Order of two Bloch levels at k = (1/2, 1/2, 0) in a base-centred orthorhombic lattice with space group C222₁

A particle in the infinite continuum has H = −∇² + V, with

V = −1.5 C₁ − C₂ − 2 C₃
C₁ = cos x cos y
C₂ = cos x sin y sin z
C₃ = sin x cos y cos z

The coordinates are the phases bᵢ·r of the conventional cell's reciprocal basis, so ∇² = ∂x² + 1.5∂y² + 0.5∂z², with energies in units of ħ²b₁²/2m. Reciprocal vectors G = (h, j, l) have integer entries with h + j even, and |G|² = h² + 1.5j² + 0.5l².

At Bloch vector k = (1/2, 1/2, 0), sector A is odd under (x, y, z) → (−x, −y, z + π). Sector B is even under (−x, −y, z + π). Bound their lowest levels, E_A and E_B, and Δ = E_B − E_A.

Bounds are rounded outwards (lower ones down, upper ones up). Percentages, and bounds on Δ for this V, come from the printed numbers.

Term by term V ≥ −(1.5×1 + 1×1 + 2×1) = −4.5, and subdividing the cell proves V ≥ v = −2.51.

Sector A has symmetrized waves of kinetic energy 0.625, 1.125, 1.125, …, of which 20 are needed.

function | kinetic energy t | mean square
f₁ = sin(x/2 + y/2) | 0.625 | 1/2
f₂ = cos(x/2 + y/2) cos z | 1.125 | 1/4
f₃ = cos(x/2 + y/2) sin z | 1.125 | 1/4
f₄ = sin(3x/2 − y/2) | 2.625 | 1/2
f₅ = sin(x/2 + y/2) sin 2z | 2.625 | 1/4
f₆ = sin(x/2 + y/2) cos 2z | 2.625 | 1/4
f₇ = cos(3x/2 − y/2) cos z | 3.125 | 1/4
f₈ = cos(3x/2 − y/2) sin z | 3.125 | 1/4
f₉ = sin(x/2 − 3y/2) | 3.625 | 1/2
f₁₀ = cos(x/2 − 3y/2) cos z | 4.125 | 1/4
f₁₁ = cos(x/2 − 3y/2) sin z | 4.125 | 1/4
f₁₂ = sin(3x/2 − y/2) sin 2z | 4.625 | 1/4
f₁₃ = sin(3x/2 − y/2) cos 2z | 4.625 | 1/4
f₁₄ = sin(3x/2 + 3y/2) | 5.625 | 1/2
f₁₅ = sin(x/2 − 3y/2) sin 2z | 5.625 | 1/4
f₁₆ = sin(x/2 − 3y/2) cos 2z | 5.625 | 1/4
f₁₇ = cos(3x/2 + 3y/2) cos z | 6.125 | 1/4
f₁₈ = cos(3x/2 + 3y/2) sin z | 6.125 | 1/4
f₁₉ = sin(3x/2 + 3y/2) sin 2z | 7.625 | 1/4
f₂₀ = sin(3x/2 + 3y/2) cos 2z | 7.625 | 1/4

C₁f₁ = −(1/4) f₁ + (1/4) f₄ − (1/4) f₉ + (1/4) f₁₄
C₂f₁ = (1/4) f₃ + (1/4) f₈ − (1/4) f₁₁ − (1/4) f₁₈
C₃f₁ = (1/4) f₂ − (1/4) f₇ + (1/4) f₁₀ − (1/4) f₁₇
Vf₁ = 0.375 f₁ − 0.5 f₂ − 0.25 f₃ − 0.375 f₄ + 0.5 f₇ − 0.25 f₈ + 0.375 f₉ − 0.5 f₁₀ + 0.25 f₁₁ − 0.375 f₁₄ + 0.5 f₁₇ + 0.25 f₁₈
C₁f₂ = (1/4) f₂ + (1/4) f₇ + (1/4) f₁₀ + (1/4) f₁₇
C₂f₂ = (1/8) f₅ − (1/8) f₁₂ − (1/8) f₁₅ + (1/8) f₁₉
C₃f₂ = (1/8) f₁ + (1/8) f₄ + (1/8) f₆ + (1/8) f₉ + (1/8) f₁₃ + (1/8) f₁₄ + (1/8) f₁₆ + (1/8) f₂₀
Vf₂ = −0.25 f₁ − 0.375 f₂ − 0.25 f₄ − 0.125 f₅ − 0.25 f₆ − 0.375 f₇ − 0.25 f₉ − 0.375 f₁₀ + 0.125 f₁₂ − 0.25 f₁₃ − 0.25 f₁₄ + 0.125 f₁₅ − 0.25 f₁₆ − 0.375 f₁₇ − 0.125 f₁₉ − 0.25 f₂₀

So f₁ has energy θ = 0.625 + 0.375 = 1, and squared couplings (after normalization) w₂ = 0.5²/2 = 0.125, w₃ = 0.25²/2 = 0.03125, w₄ = 0.375² = 0.140625, w₇ = 0.5²/2 = 0.125, w₈ = 0.25²/2 = 0.03125, w₉ = 0.375² = 0.140625, w₁₀ = 0.5²/2 = 0.125, w₁₁ = 0.25²/2 = 0.03125, w₁₄ = 0.375² = 0.140625, w₁₇ = 0.5²/2 = 0.125 and w₁₈ = 0.25²/2 = 0.03125. Orthogonal to f₁ and f₂, H ≥ t + v ≥ 1.125 − 2.51 = −1.385. So E = −1.41 is a lower bound if the Schur complement of H − E on f₁ and f₂ is nonnegative. Each other function lowers that by at most the product of its couplings over t + v − E, which leaves 1/2 × [[a, b], [b, c]], with
a = 2.41 − 0.03125/0.025 − 0.140625/1.525 − 0.15625/2.025 − 0.140625/2.525 − 0.15625/3.025 − 0.140625/4.525 − 0.15625/5.025 ≥ 0.821
c = 1.08 − 0.1015625/1.525 − 0.0703125/2.025 − 0.0625/2.525 − 0.0703125/3.025 − 0.0390625/3.525 − 0.1015625/4.525 − 0.0703125/5.025 − 0.0390625/6.525 ≥ 0.877
|b| = |−0.25 − 0.09375/1.525 + 0.09375/2.025 + 0.09375/2.525 − 0.09375/3.025 − 0.09375/4.525 + 0.09375/5.025| ≤ 0.262
As a > 0 and ac ≥ b², E_A ≥ −1.41. From above, f₁ + u f₂ has energy (1 − 0.5 u + 0.375 u²)/(1 + 0.5 u²), and u = 2 gives E_A ≤ 0.50.

Sector B starts at t = 0.625, 1.125, 1.125, …, of which 20 are needed.

function | t | mean square
g₁ = cos(x/2 + y/2) | 0.625 | 1/2
g₂ = sin(x/2 + y/2) sin z | 1.125 | 1/4
g₃ = sin(x/2 + y/2) cos z | 1.125 | 1/4
g₄ = cos(3x/2 − y/2) | 2.625 | 1/2
g₅ = cos(x/2 + y/2) cos 2z | 2.625 | 1/4
g₆ = cos(x/2 + y/2) sin 2z | 2.625 | 1/4
g₇ = sin(3x/2 − y/2) sin z | 3.125 | 1/4
g₈ = sin(3x/2 − y/2) cos z | 3.125 | 1/4
g₉ = cos(x/2 − 3y/2) | 3.625 | 1/2
g₁₀ = sin(x/2 − 3y/2) sin z | 4.125 | 1/4
g₁₁ = sin(x/2 − 3y/2) cos z | 4.125 | 1/4
g₁₂ = cos(3x/2 − y/2) cos 2z | 4.625 | 1/4
g₁₃ = cos(3x/2 − y/2) sin 2z | 4.625 | 1/4
g₁₄ = cos(3x/2 + 3y/2) | 5.625 | 1/2
g₁₅ = cos(x/2 − 3y/2) cos 2z | 5.625 | 1/4
g₁₆ = cos(x/2 − 3y/2) sin 2z | 5.625 | 1/4
g₁₇ = sin(3x/2 + 3y/2) sin z | 6.125 | 1/4
g₁₈ = sin(3x/2 + 3y/2) cos z | 6.125 | 1/4
g₁₉ = cos(3x/2 + 3y/2) cos 2z | 7.625 | 1/4
g₂₀ = cos(3x/2 + 3y/2) sin 2z | 7.625 | 1/4

C₁g₁ = (1/4) g₁ + (1/4) g₄ + (1/4) g₉ + (1/4) g₁₄
C₂g₁ = (1/4) g₂ − (1/4) g₇ − (1/4) g₁₀ + (1/4) g₁₇
C₃g₁ = (1/4) g₃ + (1/4) g₈ + (1/4) g₁₁ + (1/4) g₁₈
Vg₁ = −0.375 g₁ − 0.25 g₂ − 0.5 g₃ − 0.375 g₄ + 0.25 g₇ − 0.5 g₈ − 0.375 g₉ + 0.25 g₁₀ − 0.5 g₁₁ − 0.375 g₁₄ − 0.25 g₁₇ − 0.5 g₁₈
C₁g₃ = −(1/4) g₃ + (1/4) g₈ − (1/4) g₁₁ + (1/4) g₁₈
C₂g₃ = (1/8) g₆ + (1/8) g₁₃ − (1/8) g₁₆ − (1/8) g₂₀
C₃g₃ = (1/8) g₁ − (1/8) g₄ + (1/8) g₅ + (1/8) g₉ − (1/8) g₁₂ − (1/8) g₁₄ + (1/8) g₁₅ − (1/8) g₁₉
Vg₃ = −0.25 g₁ + 0.375 g₃ + 0.25 g₄ − 0.25 g₅ − 0.125 g₆ − 0.375 g₈ − 0.25 g₉ + 0.375 g₁₁ + 0.25 g₁₂ − 0.125 g₁₃ + 0.25 g₁₄ − 0.25 g₁₅ + 0.125 g₁₆ − 0.375 g₁₈ + 0.25 g₁₉ + 0.125 g₂₀

Here θ = 0.625 − 0.375 = 0.25, and w₂ = 0.25²/2 = 0.03125, w₃ = 0.5²/2 = 0.125, w₄ = 0.375² = 0.140625, w₇ = 0.25²/2 = 0.03125, w₈ = 0.5²/2 = 0.125, w₉ = 0.375² = 0.140625, w₁₀ = 0.25²/2 = 0.03125, w₁₁ = 0.5²/2 = 0.125, w₁₄ = 0.375² = 0.140625, w₁₇ = 0.25²/2 = 0.03125 and w₁₈ = 0.5²/2 = 0.125. Keeping g₁ and g₃, with E = −1.41 below 1.125 − 2.51:
a = 1.66 − 0.03125/0.025 − 0.140625/1.525 − 0.15625/2.025 − 0.140625/2.525 − 0.15625/3.025 − 0.140625/4.525 − 0.15625/5.025 ≥ 0.071
c = 1.455 − 0.1015625/1.525 − 0.0703125/2.025 − 0.0625/2.525 − 0.0703125/3.025 − 0.0390625/3.525 − 0.1015625/4.525 − 0.0703125/5.025 − 0.0390625/6.525 ≥ 1.252
|b| = |−0.25 + 0.09375/1.525 − 0.09375/2.025 − 0.09375/2.525 + 0.09375/3.025 + 0.09375/4.525 − 0.09375/5.025| ≤ 0.239
As a > 0 and ac ≥ b², E_B ≥ −1.41. From above, g₁ + u g₃ has energy (0.25 − 0.5 u + 0.75 u²)/(1 + 0.5 u²), and u = 0.37 gives E_B ≤ 0.16.

So far −1.91 ≤ Δ ≤ 1.57, which leaves the order open. Now let P project on a sector's n functions of least kinetic energy, listed above or not. Ritz's upper bound ignores the rest. Schur's lower bound keeps the couplings to them, but lowers V to −2.51 among them. Aronszajn's lowers W = V + 2.51 ≥ 0 to WP(PWP)⁻¹PW, and also bounds the second level, which Temple's inequality needs.

sector | n | Ritz (upper) | Schur | Aronszajn | Temple | (upper − best lower)/splitting | time
A | 1 | 1.00 | −1.46 | −1.40 | no bound | 840% | 3 ms
A | 3 | 0.47 | −0.40 | −0.24 | no bound | 248% | 3 ms
A | 8 | 0.35 | −0.04 | 0.04 | no bound | 108% | 3 ms
A | 18 | 0.180 | 0.150 | 0.153 | −0.401 | 9.4% | 3 ms
A | 41 | 0.1614 | 0.1592 | 0.1593 | 0.0900 | 0.73% | 5 ms
A | 93 | 0.159637 | 0.159606 | 0.159607 | 0.157791 | 0.010% | 14 ms
A | 213 | 0.15960989 | 0.15960983 | 0.15960983 | 0.15960463 | 2.1×10⁻⁵% | 71 ms
B | 1 | 0.25 | −1.50 | −1.41 | no bound | 581% | 3 ms
B | 3 | 0.14 | −0.47 | −0.37 | no bound | 178% | 2 ms
B | 8 | 0.04 | −0.32 | −0.25 | −0.85 | 101% | 3 ms
B | 18 | −0.082 | −0.151 | −0.146 | −0.324 | 22% | 4 ms
B | 41 | −0.1247 | −0.1266 | −0.1265 | −0.1400 | 0.63% | 8 ms
B | 93 | −0.126194 | −0.126213 | −0.126212 | −0.126469 | 0.0063% | 19 ms
B | 213 | −0.12621011 | −0.12621021 | −0.12621021 | −0.12621223 | 3.5×10⁻⁵% | 76 ms

Hence −0.28582010 ≤ Δ ≤ −0.28581994, and B is lower. Among all the levels at this k (uncertified), E_A is band 2 and E_B is band 1.

First-order perturbation theory gives Δ = −0.75. Second order gives 1 − 0.15625/0.5 − 0.140625/2 − 0.15625/2.5 − 0.140625/3 − 0.15625/3.5 − 0.140625/5 − 0.15625/5.5 ≈ 0.4066 for A, which is provably too high, by about 86% of |Δ|. For B it gives 0.25 − 0.15625/0.5 − 0.140625/2 − 0.15625/2.5 − 0.140625/3 − 0.15625/3.5 − 0.140625/5 − 0.15625/5.5 ≈ −0.3434, which is provably too low, by about 76% of |Δ|.

With λV in place of V, second order predicts Δ ≈ −0.75 λ.

λ | predicted | certified Δ
−1 | 0.750 | [0.285, 0.286]
0.25 | −0.188 | [−0.173, −0.172]
0.5 | −0.375 | [−0.267, −0.266]
1 | −0.750 | [−0.286, −0.285]
2 | −1.50 | [−0.209, −0.208]
4 | −3.00 | [−0.0885, −0.0884]